Boundary terms in a cluster bound for the attractive Hubbard model on the chain of corner-sharing tetrahedra at n = 1

Spin-½ electrons move on an infinite one-dimensional lattice with sites A, B and C in each cell. Each cell's bonds, with the far end's cell offset in brackets, are of three types:
  α: A–B, A–C, B–A(1), C–A(1)
  β: B–C
  γ: A–A(1)
Coordination numbers are 6 for A, and 3 for B and C.

  H = −Σ_bonds t T_ij + Σ_sites U d_i,

with T_ij = Σ_σ (c†_iσ c_jσ + h.c.), n_i = n_i↑ + n_i↓ and d_i = n_i↑ n_i↓. Here t = 1 and U = −4. There is n = 1 electron per site, and e is the ground-state energy per site.

Take the cluster A0 B0 C0 A1 B1, with sites numbered 1 to 5 in that order. Sites are named by position, so B1 is site B of cell 1. Which equalities between the means of equivalent operators raise its lower bound on e most, once the weights of H's own terms are optimized?

Bounds are rounded outwards (lower ones down, upper ones up). Gaps and percentages come from the printed numbers.

Averaging a ground state over the lattice's symmetries keeps its energy and gives equivalent terms equal means. The equivalent sites are B ~ C. So if a cluster operator h has the same total coefficient, for each type of term, as one cell of H − μ Σ n_i, then 3e − 3μ = ⟨h⟩, which is at least the lowest level λ of h over all sectors of particle number and Sᶻ. Each bound has its own best μ, and a cluster's means refer to a mixture of the lowest states of h with the right density. The cluster has the bonds α 12 13 24 34 45, β 23, γ 14. Equal weights give
  h = −0.8(T_12 + T_13 + T_24 + T_34 + T_45) − (T_14 + T_23) − 2(d_1 + d_4) − (8/3)(d_2 + d_3 + d_5) − μ[0.5(n_1 + n_4) + (2/3)(n_2 + n_3 + n_5)],
and e ≥ −3.1801 at μ ≈ −1.10. The largest sector has 100 states. Some of the means that should agree are (uncertified)
  d_1 0.261, d_4 0.147;
  d_2 0.290, d_3 0.290, d_5 0.854;
  T_12 0.711, T_13 0.711, T_24 0.688, T_34 0.688, T_45 0.914;
  n_1 0.784, n_4 0.606;
  n_2 0.817, n_3 0.817, n_5 1.823.
The optimized weights, at μ = −1.38, round to
  h = −1.57(T_12 + T_13)/2 − 2.1(T_24 + T_34)/2 − 0.33 T_45 − T_23 − T_14 − 0.3 d_1 − 3.7 d_4 − 8.05(d_2 + d_3)/2 + 0.05 d_5 − 0.16 n_1 + 1.54 n_4 + 2.76(n_2 + n_3)/2.
With 0, 1, 2, … electrons the lowest levels are about 0.00, −1.91, −4.67, −4.717, −4.753, −4.755, −4.759, −4.64, −4.61, −3.91, −3.72. The proved minimum gives e ≥ [−4.7594 − 1.38 × 3]/3 ≥ −2.9665. A separate certificate, not shown, has less rounded coefficients, and its own minimum over all particle numbers gives −2.9651.

Upper bounds come from trial states. Uncorrelated sites, filled at random so as to minimize just the on-site terms, have energy −2. A BCS state (on-site pair amplitudes up to 0.38) gives e ≤ −2.7822. Matrix-product states of bond dimension 16, 40 and 100 give e ≤ −2.8291, −2.8309 and −2.8312. A gap is the distance from a lower bound to −2.8312, relative to the energy −2 + 2.8312 = 0.8312 gained over the uncorrelated sites.

If operators F and G are equivalent in the lattice, a multiple of F − G may be added to h, and the best one forces ⟨F⟩ = ⟨G⟩. We write P_ij = c†_i↑ c†_i↓ c_j↓ c_j↑ + h.c., X_ij = Σ_σ (c†_iσ c_jσ + h.c.) n_i,−σ, Y_ij = Σ_σ (c†_iσ c_jσ + h.c.)(n_i,−σ − n_j,−σ)² and R_kij = c†_k↑ c†_k↓ (c_i↓ c_j↑ + c_j↓ c_i↑) + h.c. For the five types of operator whose means disagree most, among simple ones on up to three orbitals, imposing just the most violated relation gives
  R_345 − R_534, with mean 0.177: e ≥ −2.9601;
  R_245 − R_524, with mean 0.177: e ≥ −2.9601;
  X_54 − X_31, with mean 0.154: e ≥ −2.9465;
  X_45 − X_13, with mean 0.119: e ≥ −2.9514;
  n_5 T_34 − n_3 T_45, with mean 0.098: e ≥ −2.9643.
Each step below makes such trials and keeps the best, reoptimizing all coefficients. An arrow is a translation, and ~ another symmetry.
step | F | G | their sites | ⟨F⟩, ⟨G⟩ before | both after | lower bound | its rise as a share of the starting gap
1 | X_54 | X_31 | B1 A1 ~ C0 A0 | 0.434, 0.280 | 0.302 | −2.9465 | 14%
2 | R_245 | R_524 | B0 A1 B1 ~ B1 B0 A1 | −0.034, −0.189 | −0.100 | −2.9413 | 3.9%
3 | X_45 | X_13 | A1 B1 ~ A0 C0 | 0.234, 0.146 | 0.183 | −2.9343 | 5.2%
4 | R_345 | R_534 | C0 A1 B1 ~ B1 C0 A1 | −0.141, −0.233 | −0.162 | −2.9327 | 1.2%
5 | P_34 | P_45 | C0 A1 ~ A1 B1 | 0.266, 0.188 | 0.233 | −2.9316 | 0.8%
6 | n_4 d_2 | n_4 d_5 | A1 B0 ~ A1 B1 | 0.297, 0.256 | 0.279 | −2.9306 | 0.7%
7 | n_2 T_13 | n_3 T_24 | B0 A0 C0 ~ C0 B0 A1 | 0.736, 0.658 | 0.668 | −2.9300 | 0.4%
8 | X_13 | X_12 | A0 C0 ~ A0 B0 | 0.184, 0.149 | 0.175 | −2.9281 | 1.4%
9 | X_54 | X_34 | B1 A1 ~ C0 A1 | 0.295, 0.268 | 0.277 | −2.9267 | 1.0%
10 | Y_24 | Y_45 | B0 A1 ~ A1 B1 | 0.443, 0.426 | 0.435 | −2.9264 | 0.2%
11 | n_1 n_2 | n_4 n_5 | A0 B0 → A1 B1 | 0.655, 0.627 | 0.634 | −2.9262 | 0.1%
12 | n_3 n_4 | n_1 n_3 | C0 A1 ~ A0 C0 | 0.645, 0.620 | 0.637 | −2.9261 | 0.1%
13 | X_54 | X_21 | B1 A1 → B0 A0 | 0.277, 0.262 | 0.270 | −2.9252 | 0.7%
14 | P_24 | P_13 | B0 A1 ~ A0 C0 | 0.248, 0.226 | 0.238 | −2.9249 | 0.2%
15 | n_3 T_12 | n_2 T_34 | C0 A0 B0 ~ B0 C0 A1 | 0.697, 0.674 | 0.680 | −2.9248 | 0.1%

At step 3 the largest mismatch, 0.187 between n_2 n_3 n_4 and n_1 n_2 n_3, would have gained 0.0007, against 0.0070 for the one kept.

Optimizing the weights of H's terms imposes 10 relations and gives −2.9651. Whole families, with S_i the spin at i and S_ij = ½ c†_i σ c_j + h.c. (σ being the Pauli matrices), add to that:
family | more relations | lower bound | share of that gap closed
+ X_ij | 12 | −2.9332 | 24%
+ R_kij | 10 | −2.9533 | 8.8%
+ S_i·S_j | 4 | −2.9567 | 6.3%
+ d_k T_ij | 10 | −2.9590 | 4.6%
+ d_k S_i·S_j | 10 | −2.9595 | 4.2%
+ S_k·S_ij | 10 | −2.9596 | 4.1%
+ n_k T_ij | 10 | −2.9602 | 3.7%
+ Y_ij | 4 | −2.9606 | 3.4%
+ P_ij | 4 | −2.9613 | 2.8%
+ n_k S_i·S_j | 10 | −2.9620 | 2.3%
+ n_i d_j | 12 | −2.9634 | 1.3%
+ d_i d_j | 4 | −2.9643 | 0.6%
+ n_i n_j | 4 | −2.9646 | 0.4%
+ n_k n_i n_j | 2 | −2.9648 | 0.2%
+ the families on up to two orbitals together | 44 | −2.9257 | 29%
+ the families on up to three orbitals together | 106 | −2.9206 | 33%
The first eight families' largest mismatches at the optimized weights are X_54 0.434 against X_21 0.280; R_345 0.019 against R_534 −0.158; S_4·S_5 −0.032 against S_1·S_2 −0.047; d_5 T_34 0.400 against d_3 T_45 0.337; d_3 S_4·S_5 −0.018 against d_5 S_3·S_4 −0.025; S_4·S_23 −0.076 against S_1·S_23 −0.093; n_5 T_34 0.875 against n_3 T_45 0.777; Y_12 0.546 against Y_45 0.492.
The last row took 6 s from a warm start, and the 15 chosen relations reach 91% of its gain over their starting point.

The gap 0.0894 of the best bound splits among the terms of H by the difference of their uncertified means:
term | coefficient per site | mean in the bound | in the best trial state | part of the gap
d_i on A | −4/3 | 0.1550 | 0.1821 | −0.036
d_i on B and C | −8/3 | 0.5239 | 0.4995 | 0.065
T_ij on α bonds | −4/3 | 0.6037 | 0.6766 | −0.097
T_ij on β bonds | −1/3 | 0.4287 | 0.5095 | −0.027
T_ij on γ bonds | −1/3 | 1.1066 | 0.5533 | 0.184

Result: −2.9206 ≤ e ≤ −2.8312, a gap of 11%. The lower bound comes from adding the families on up to three orbitals together, by a separate certificate that is not shown. The best mean-field energy found, −2.7822, is too high by 0.0490 to 0.1384.